A stack of six layers of electrons

Fermions with the Coulomb interaction fill parallel planes, each with density 1/(πr_s²) and a neutralizing background in that plane, with no tunnelling. In Hartree units, we bound the ground-state energy per particle, ε, for d = 10, 30 and 50.

Layer | Height z | Charge | r_s | Flavours | Principal masses
1 | 0 | −1 | 15 | 6 | 5, 45
2 | d | −1 | 20 | 2 | 0.5, 4.5
3 | 2d | −1 | 15 | 2 | 0.5
4 | 4d | −1 | 15 | 1 | 1
5 | 6d | −1 | 30 | 4 | 1, 4
6 | 8d | −1 | 15 | 1 | 2, 8

Bounds on ε are rounded outwards (lower ones down, upper ones up). Gaps and the trial's gain come from the printed numbers.

A layer with ν flavours has kinetic energy at least t = 1/(ν m r_s²), and its Fermi sea has the exchange energy −8/(3π√ν r_s), with m the masses' geometric mean and exchange reduced by the ellipse. From above, each layer is independently a sea, a polarized sea or a crystal (a polarized determinant of Gaussians on a triangular lattice). Let x be its share of the particles.

Layer | Share x | t | Exchange | Best state | Kinetic | Potential
1 | 16/77 | 0.0000494 | −0.0215 | crystal | 0.00259 | −0.07110
2 | 9/77 | 0.000833 | −0.0279 | crystal | 0.00556 | −0.04970
3 | 16/77 | 0.00444 | −0.0400 | crystal | 0.01276 | −0.06289
4 | 16/77 | 0.00444 | −0.0566 | crystal | 0.00890 | −0.06627
5 | 4/77 | 0.000139 | −0.0137 | crystal | 0.00228 | −0.03470
6 | 16/77 | 0.00111 | −0.0549 | crystal | 0.00455 | −0.06939
So Σxt = 0.00219 and ε ≤ −0.0568.

From below (Onsager, Lieb–Narnhofer), smear each charge of layer i, and its background, over a ball of radius Rᵢ, and let zᵢⱼ be the layers' distances. By Newton's theorem that can only lower repulsion. The smeared energy is positive, once the self-energies 3x/(5R) are added. A sheet's potential is −2πn|z|, so unsmearing the backgrounds costs xᵢ⟨|zᵢⱼ + h − h′| − zᵢⱼ⟩/r_s,j² for each ordered pair of layers, h and h′ being heights in their balls. Within a layer that's 18xR/(35r_s²). For hollow shells 3/5 and 18/35 become 1/2 and 2/3.

d = 10 | 1 | 2 | 3 | 4 | 5 | 6
R | 14 | 13 | 13.7 | 15.4 | 20 | 15.8
R/r_s | 0.93 | 0.65 | 0.91 | 1.0 | 0.67 | 1.1
self-energy | 0.00891 | 0.00539 | 0.00910 | 0.00810 | 0.00156 | 0.00789
own background | 0.00665 | 0.00195 | 0.00651 | 0.00731 | 0.00059 | 0.00750
The overlap 1–2 (14 + 13 > 10) costs 0.00103, 2–3 (13 + 13.7 > 10) costs 0.00099, 5–6 (20 + 15.8 > 20) costs 0.00012, 4–5 (15.4 + 20 > 20) costs 0.00011, 3–4 (13.7 + 15.4 > 20) costs 0.00008 and 1–3 (14 + 13.7 > 20) costs 0.00004. So ε ≥ 0.00219 − 0.04095 − 0.03051 − 0.00237, which certifies −0.0717.

d = 30 | 1 | 2 | 3 | 4 | 5 | 6
R | 16.1 | 21.1 | 16.1 | 16.2 | 32.4 | 16.2
R/r_s | 1.1 | 1.1 | 1.1 | 1.1 | 1.1 | 1.1
self-energy | 0.00774 | 0.00332 | 0.00774 | 0.00770 | 0.00096 | 0.00770
own background | 0.00765 | 0.00317 | 0.00765 | 0.00769 | 0.00096 | 0.00769
The overlaps 1–2 and 2–3 together cost 0.00001. So ε ≥ 0.00219 − 0.03516 − 0.03481 − 0.00001, which certifies −0.0678.

d = 50 | 1 | 2 | 3 | 4 | 5 | 6
R | 16.2 | 21.6 | 16.2 | 16.2 | 32.4 | 16.2
R/r_s | 1.1 | 1.1 | 1.1 | 1.1 | 1.1 | 1.1
self-energy | 0.00770 | 0.00325 | 0.00770 | 0.00770 | 0.00096 | 0.00770
own background | 0.00769 | 0.00325 | 0.00769 | 0.00769 | 0.00096 | 0.00769
No two layers' balls overlap. So ε ≥ 0.00219 − 0.03501 − 0.03497, which certifies −0.0678.

ε ≥ | d = 10 | d = 30 | d = 50
equal shells | −0.0753 (R = 11.6) | −0.0713 (R = 13.6) | −0.0713 (R = 13.6)
unequal shells | −0.0747 | −0.0706 | −0.0706
unequal balls | −0.0717 | −0.0678 | −0.0678
best gap/0.0590, the trial's gain over Σxt | 25% | 19% | 19%